Metropolis dynamics of binary sequences without 1101 or 1111

Each site of an infinite chain holds 0 or 1. There may be no string 1101 and no string 1111. A configuration's weight has a factor 2 for each 1. Each site flips at the rate min(1, new weight/old weight). Bound the generator's gap Δ in equilibrium.

All bounds are rounded outwards (lower ones down, upper ones up). The percentage width comes from the printed bounds, as does the percentage after “at least”, which is rounded down.

Minus the generator is H = Σhᵢ, where hᵢ flips site i (the dot), and is a projector times the sum g of its two rates:
context | 0 → 1 | 1 → 0 | g
000·000 000·001 000·010 000·011 000·100 000·110 001·000 001·001 001·100 010·000 010·001 010·010 010·011 010·100 010·110 011·000 and 10 more | 1 | 1/2 | 3/2
Elsewhere its value is forced.
The moves connect all fillings of 3 or more sites, so only constants are invariant.

Path coupling gives Δ ≥ κ if a one-site difference between two copies always heals faster, by κ, than it spreads. It spreads to a neighbour at the difference of that neighbour's two flip rates. The worst contexts, one for each net rate:
context | healing rate | spreading rates at offsets −3,−2,−1,1,2,3 | net
000000·000000 | 3/2 | 0, 0, 0, 0, 0, 0 | 3/2
000000·001000 | 3/2 | 0, 0, 0, 1, 0, 0 | 1/2
000000·011000 | 3/2 | 0, 0, 1, 1, 0, 0 | −1/2
000010·011000 | 3/2 | 1, 0, 1, 1, 0, 0 | −3/2
So it fails.

On 2 free sites (in parentheses) between fixed ones, the nonzero blocks of H are
000(00,01,10,11)000 (and 12 more with this spectrum): [[4,−2,−2,0], [−1,3,0,−2], [−1,0,3,−2], [0,−1,−1,2]]/2, eigenvalues 0, 3/2 (×2), 3
000(00,01,10)010 (and 12 more with this spectrum): [[4,−2,−2], [−1,1,0], [−1,0,1]]/2, eigenvalues 0, 1/2, 5/2
000(00,10)101 (and 19 more with this spectrum): [[2,−2], [−1,1]]/2, eigenvalues 0, 3/2

On 3 free sites, the slowest blocks of H are
000(000,001,010,100,101,110)010 (and 12 more with this spectrum): [[6,−2,−2,−2,0,0], [−1,3,0,0,−2,0], [−1,0,3,0,0,−2], [−1,0,0,5,−2,−2], [0,−1,0,−1,2,0], [0,0,−1,−1,0,2]]/2, eigenvalues 0, 1/2, 3/2, 2, 5/2, …
000(000,010,100)101 (and 18 more with this spectrum): [[4,−2,−2], [−1,1,0], [−1,0,1]]/2, eigenvalues 0, 1/2, 5/2
000(000,001,010,100,101)110 (and 8 more with this spectrum): [[6,−2,−2,−2,0], [−1,3,0,0,−2], [−1,0,1,0,0], [−1,0,0,3,−2], [0,−1,0,−1,2]]/2, characteristic polynomial x(2x − 3)(4x³ − 24x² + 37x − 11), eigenvalues 0, 0.389, 3/2, 1.91, 3.70
001(000,001,010,100)110 (and 1 more with this spectrum): [[6,−2,−2,−2], [−1,1,0,0], [−1,0,1,0], [−1,0,0,1]]/2, eigenvalues 0, 1/2 (×2), 7/2

The transfer matrix on 000, 001, 010, 011, 100, 101, 110, 111 is [[1,2,0,0,0,0,0,0], [0,0,1,2,0,0,0,0], [0,0,0,0,1,2,0,0], [0,0,0,0,0,0,1,2], [1,2,0,0,0,0,0,0], [0,0,1,2,0,0,0,0], [0,0,0,0,1,0,0,0], [0,0,0,0,0,0,1,0]]. From x³(x² − x + 2)(x³ − 4x − 4) = 0 its top eigenvalue is 2.383, with left vector (1, 2, 1.296, 2.591, 1.383, 1.087, 2, 2.175) and right (1, 0.6915, 1, 0.3239, 1, 0.6915, 0.4196, 0.1761). Unrounded, these give P(0000) = 0.0533, P(0001) = 0.0737, P(0010) = 0.107, P(0011) = 0.0690, P(0100) = 0.0690, P(0101) = 0.0955, P(0110) = 0.0579, P(0111) = 0.0486, P(1000) = 0.0737, P(1001) = 0.102, P(1010) = 0.0579, P(1011) = 0.0375, P(1100) = 0.107, P(1110) = 0.0486, which add up to 1 before rounding.

Upper bounds. A test function Σₓe^(ikx)uₓ gives Δ ≤ f/S, its Dirichlet form over its variance, per site. Below, [w] is 1 where the string w occurs and 0 elsewhere. For u = [0] at k = π/3, f sums probability × rate × |change|² over one direction of each move that contributes: (1→0) 0.4263 × 1/2 × 1. S is the Fourier sum of the covariances at all distances, and both come from unrounded values. The best few distinct bounds from each length of string, with k the best multiple of π/2 or π/3 for each u:
u | mean | covariance at distance 0, 1, … | k | S | f | Δ ≤
[0] | 0.574 | 0.245, −0.0265, −0.0376 | π/3 | 0.3426 | 0.2132 | 0.623
[01] | 0.271 | 0.198, −0.0735, 0.0220 | π | 0.464 | 0.320 | 0.690
[11] | 0.155 | 0.131, 0.0245, −0.0241 | π/3 | 0.2428 | 0.1795 | 0.740
[010] | 0.165 | 0.137, −0.0271, 0.0309 | π | 0.2752 | 0.2375 | 0.864
[101] | 0.0955 | 0.0864, −0.00912, 0.0245 | π | 0.1866 | 0.1534 | 0.823
[0101] | 0.0955 | 0.0864, −0.00912, 0.0245, −0.00912 | π | 0.1866 | 0.1534 | 0.823
Optimizing u on 4, 5, 6, 7, 9 sites (6, 11, 20, 37, 121 parameters, 0.1 s) gives Δ ≤ 0.455, 0.445, 0.432, 0.426, 0.426 at k = 19π/48, 5π/12, 5π/12, 5π/12, 5π/12.

Lower bounds. Let εₘ be the least nonzero level of m consecutive terms with the worst fixed boundary. Terms more than 3 apart commute, so their products are ≥ 0, and ‖h‖ ≤ 3/2. Squaring the block and adding its translates, as Knabe did, then gives Δ ≥ (mεₘ − 3² × 3/2)/(m − 3), which no length below makes positive. More flexibly, a semidefinite program makes Σᵢⱼhᵢhⱼ/(m − |i − j|) − γΣhᵢ/m + Y⊗1 − 1⊗Y ≥ 0 on the block, where Y acts on the excited states of m − 1 terms, within each class of strings that they connect. Over all translates Y cancels and only distant products are missing, so H² ≥ γH and Δ ≥ γ.
m | largest matrix | εₘ ≥ | that boundary | unknowns in Y | γ | seconds
4 | 14 | 0.3891 | 001…101 | 550 | 0.0673 | 0.4
5 | 25 | 0.3091 | 001…010 | 1998 | 0.245 | 2
6 | 45 | 0.3091 | 001…101 | 6913 | 0.377 | 61
7 | 82 | 0.3411 | 001…010 | – | not run | 0.06
8 | 149 | 0.3411 | 001…101 | – | not run | 0.2
9 | 270 | 0.3642 | 111…101 | – | not run | 0.8

What mattered at m = 5. Each version of that inequality is limited by a worst block state (uncertified), whose products at distance 0, 1, … add up to about the best γ, in units of its energy. With Y = 0 it has 45, 8, 21, 22, 4% of its energy on successive terms (averaged over degenerate states), whereas Y forces equal shares.
version | % of its energy in the leading contexts | products by distance | γ
Y = 0 | 101·100: 16, 001·100: 13, 101·000: 11, 010·100: 11, the rest: 49 | 1.500, −0.0004, −0.976, −1.025, 0.022 | none
no products beyond distance 3 | 011·001: 8, 100·110: 8, 100·100: 7, 101·100: 7, the rest: 70 | 1.500, −0.179, −0.585, −0.614 | 0.122
full | 011·001: 9, 100·100: 8, 100·110: 7, 010·100: 7, the rest: 69 | 1.500, −0.156, −0.518, −0.635, 0.054 | 0.245

So 0.377 ≤ Δ ≤ 0.426, a width of 12% of the upper bound. The level ε₉ ≤ 0.3643, with ≈0, ≈0, 1.9, 15.4, 4.9, 15.4, 31.2, 31.2, ≈0% of its energy on successive terms (averaged over its degenerate states), lies at least 3.3% below Δ: the ends put it inside the bulk gap.